Weighted clusters for the spin-1/2 Heisenberg model in a field on the J₁–J₂ triangular lattice, J = (1, 0.3), h = 2

Spins 1/2 sit on the infinite J₁–J₂ triangular lattice. Its 2D cell has one site (A), and A(1,0) is A shifted by (1,0) cells. Each cell's six bonds form two symmetry classes:
class 1, J₁ = 1: A–A(1,0), A–A(0,1), A–A(1,−1) (first neighbours, making a connected net)
class 2, J₂ = 0.3: A–A(1,1), A–A(2,−1), A–A(1,−2) (second neighbours, making separate nets)
H = Σ J Sᵢ·Sⱼ − h Σ Sᶻᵢ counts each bond once, with h = 2 and ħ = 1. Bound the ground-state energy per site, e.

Bounds are rounded outwards (lower ones down, upper ones up), and a tiny safety margin can shift even round values. Unless stated otherwise, gaps and percentages come from the printed numbers.

Let c₁, c₂ be the means of ⟨S·S⟩ over each class and m that of ⟨Sᶻ⟩ over the sites. Then e = 3c₁ + 0.9 c₂ − 2m. Let each bond take the field (10/39)|J| from each end. One bond splits by its total Sᶻ, with levels −0.75, 0.25, −1/156, 79/156 in class 1; −0.225, 0.075, −1/520, 79/520 in class 2. Term by term, e ≥ −3 × 0.75 − 3 × 0.225 = −2.9250.

Any state bounds e from above. These repeat a unit along the given cell vectors, perhaps with commuting or disjoint gates on top, so that interval arithmetic can evaluate them on the infinite lattice.
optimized unit | repeated by | e ≤
two unentangled spins | (1,0) (1,−2) | −0.5173
two spins with 12 commuting gates exp(−iθSᶻSᶻ), one a bond, in local axes | (1,0) (1,−2) | −0.6210
one 16-site cluster | (4,−4) (1,3) | −0.6131
one 16-site cluster joined by three 4-site gates | (3,2) (2,−4) | −0.6389

For Anderson's cluster bound, spread one cell's total couplings, 3 for c₁, 0.9 for c₂ and −2 for m, over the matching terms in a cluster, to make an operator W. Averaged over its symmetry copies, ⟨W⟩ = e in the ground state, so e ≥ λ for its lowest eigenvalue λ. The weights can be tuned, and other terms added with weights that cancel over equivalent places, since neither changes that average. These are six of 50 clusters tried with tuned weights, each the best trade-off of bound and simplicity in its size range, except V, picked as a weaker contrast:
I, A with four of its twelve neighbours: A, A(−1,0), A(0,−1), A(−1,1), A(1,0)
II, A with six of its twelve neighbours: A, A(1,0), A(−1,0), A(0,1), A(0,−1), A(1,−1), A(−1,1)
III, A with eight of its twelve neighbours: A, A(−1,0), A(0,−1), A(−1,1), A(1,0), A(0,1), A(1,−1), A(−1,−1), A(−2,1)
IV, a class-1 triangle with nine of its 18 neighbours: A, A(1,0), A(0,1), A(1,1), A(1,−1), A(−1,1), A(−1,0), A(0,−1), A(2,0), A(0,2), A(2,−1), A(−1,2)
V, a class-2 triangle with nine of its 22 neighbours: A, A(1,1), A(−1,2), A(1,0), A(−1,1), A(0,2), A(−1,0), A(2,0), A(1,−1), A(1,2), A(−2,2), A(−1,3)
VI, a tetrahedron with ten of its 20 neighbours: A, A(1,0), A(0,1), A(1,1), A(2,−1), A(−1,2), A(2,0), A(1,−1), A(−1,1), A(0,2), A(−1,0), A(0,−1), A(2,1), A(1,2)

The table has certified lower bounds on e, with the number of free weights in brackets. The gap is from a row's best bound to the best trial state's energy, relative to that energy's magnitude, 0.6389.
cluster | sites | bonds by class | equal weights | tuned weights | added pair terms | added three-site terms | gap | seconds
I | 5 | 6+3 | −1.0700 | −0.9016 (7) | −0.8985 (15) | −0.8660 (26) | 36% | 0.2
II | 7 | 12+6 | −0.8300 | −0.7729 (2) | −0.7728 (4) | −0.7657 (8) | 20% | 0.6
III | 9 | 16+9 | −0.8580 | −0.7424 (18) | −0.7385 (52) | −0.7200 (197) | 13% | 7
IV | 12 | 24+15 | −0.7986 | −0.7039 (8) | −0.6976 (26) | −0.6881 (133) | 7.7% | 42
V | 12 | 18+12 | −0.9584 | −0.9112 (3) | −0.8991 (9) | −0.8831 (31) | 38% | 6
VI | 14 | 29+19 | −0.7869 | −0.6955 (17) | −0.6882 (61) | not run | 7.7% | 34
On IV, tuned weights close 59% of the gap from −0.7986, added pair terms 3.9% and added three-site terms 5.9%. The 9 sites of III beat the 12 of V by 0.1631.

Number the sites of IV from 1 to 12. Each row's terms share its weight evenly.
for | terms | equal weight | mean in a ground state of that W | tuned weight
c₁ | 1–2, 1–3, 2–3 | 0.375 | −0.190 | 0.81
c₁ | 1–5, 1–6, 2–4, 2–5, 3–4, 3–6 | 0.75 | −0.158 | 1
c₁ | 1–7, 1–8, 2–9, 2–11, 3–10, 3–12 | 0.75 | −0.015 | 0.69
c₁ | 4–9, 4–10, 5–8, 5–11, 6–7, 6–12 | 0.75 | −0.364 | 0.37
c₁ | 7–8, 9–11, 10–12 | 0.375 | 0.158 | 0.13
c₂ | 1–4, 2–6, 3–5 | 0.18 | −0.088 | 0.29
c₂ | 1–11, 1–12, 2–8, 2–10, 3–7, 3–9 | 0.36 | 0.032 | 0.39
c₂ | 4–11, 4–12, 5–7, 5–9, 6–8, 6–10 | 0.36 | −0.128 | 0.22
m | 1, 2, 3 | −0.5 | 0.091 | −1.12
m | 4, 5, 6 | −0.5 | −0.188 | −0.45
m | 7, 8, 9, 10, 11, 12 | −1 | 0.382 | −0.43
Equal weights let c₁ be −0.364 on 4–9 but 0.158 on the equivalent 7–8. Tuning gives these two terms the weights 0.062 and 0.043, and both means become −0.130 in a mixture of the tuned W's lowest states. For total Sᶻ = 0, 1, 2, 3, 4, W's lowest levels are −0.6817, −0.7037, −0.7041, −0.6853, −0.6423, and no other sector goes below the least of them. With these rounded weights, interval Cholesky factorization proves W ≥ −0.7041, so e ≥ −0.7041. The table's −0.7039 comes from a separate certificate, with the weights tuned to seven decimals.

That optimum still tells apart operators that the lattice makes equivalent. Added terms equalize the sets (a), (b) and (c) in turn, each the best of up to four tried, using eight of the 18 further free weights.
set | added terms | mean just before its turn | weight
(a) | SˣSˣ + SʸSʸ on 1–9, 1–10, 2–7, 2–12, 3–8, 3–11 | 0.160 | −0.123
(a) | SˣSˣ + SʸSʸ on 4–5, 4–6, 5–6 | 0.207 | 0.048
(a) | SˣSˣ + SʸSʸ on 7–12, 8–11, 9–10 | 0.220 | 0.075
(b) | SˣSˣ + SʸSʸ on 1–2, 1–3, 2–3 | −0.100 | −0.338
(b) | SˣSˣ + SʸSʸ on 1–5, 1–6, 2–4, 2–5, 3–4, 3–6 | −0.098 | −0.015
(b) | SˣSˣ + SʸSʸ on 1–7, 1–8, 2–9, 2–11, 3–10, 3–12 | −0.102 | 0.137
(b) | SˣSˣ + SʸSʸ on 4–9, 4–10, 5–8, 5–11, 6–7, 6–12 | −0.084 | 0.146
(b) | SˣSˣ + SʸSʸ on 7–8, 9–11, 10–12 | −0.095 | 0.07
(c) | Sᶻ₁Sᶻ₄, Sᶻ₃Sᶻ₅, Sᶻ₂Sᶻ₆ | 0.003 | 0.061
(c) | Sᶻ₁Sᶻ₁₁, Sᶻ₃Sᶻ₉, Sᶻ₃Sᶻ₇, Sᶻ₂Sᶻ₈, Sᶻ₂Sᶻ₁₀, Sᶻ₁Sᶻ₁₂ | 0.001 | 0.021
(c) | Sᶻ₄Sᶻ₁₁, Sᶻ₅Sᶻ₉, Sᶻ₆Sᶻ₈, Sᶻ₆Sᶻ₁₀, Sᶻ₅Sᶻ₇, Sᶻ₄Sᶻ₁₂ | −0.008 | −0.082
The eleven earlier weights are now 1.005, 1.027, 0.61, 0.288, 0.07, 0.25, 0.406, 0.244, −1.169, −0.44, −0.391. With this rounding, W ≥ −0.6990, so e ≥ −0.6990, a gain of 0.0051. With unrounded weights, the three steps bring 67%, 24% and 9% of the gain. The table's −0.6976 comes from a separate certificate, with all 26 free weights tuned to seven decimals.

The best lower bound is the table's entry for IV with added three-site terms, whose certificate isn't printed. So −0.6881 ≤ e ≤ −0.6389, which is 0.1216 to 0.1708 below the unentangled state's −0.5173. Diagonalizing 16 sites with periods (4,−4) (1,3) gives an uncertified −0.6616.
uncertified mean | optimum of cluster IV | best trial state | difference × coefficient in e
c₁ | −0.1208 | −0.1051 | 0.0471
c₂ | −0.0411 | −0.0199 | 0.0191
m | 0.1442 | 0.1529 | −0.0174
The last column adds up to 0.0488, which differs from cluster IV's gap of 0.0492 owing to rounding.

Retuning cluster IV, without added terms, at other values of h gives these bounds, beside its uncertified means:
h | e ≥ | c₁ | c₂ | m
0.5 | −0.5781 | −0.17 | −0.07 | 0.03
1 | −0.6038 | −0.16 | −0.06 | 0.07
1.5 | −0.6458 | −0.15 | −0.05 | 0.10
2.5 | −0.7858 | −0.10 | −0.03 | 0.19
3 | −0.9008 | −0.05 | 0.02 | 0.25
4 | −1.1756 | 0.02 | 0.06 | 0.33
Used as a trial state at another h, the original ground state has energy e + (−m)(h − 2), which can't be below that row's bound. Since e ≤ −0.6389, h = 3 gives m ≤ (−0.9008 + 0.6389)/(−1) ≤ 0.262 and h = 0.5 gives m ≥ (−0.5781 + 0.6389)/1.5 ≥ 0.040.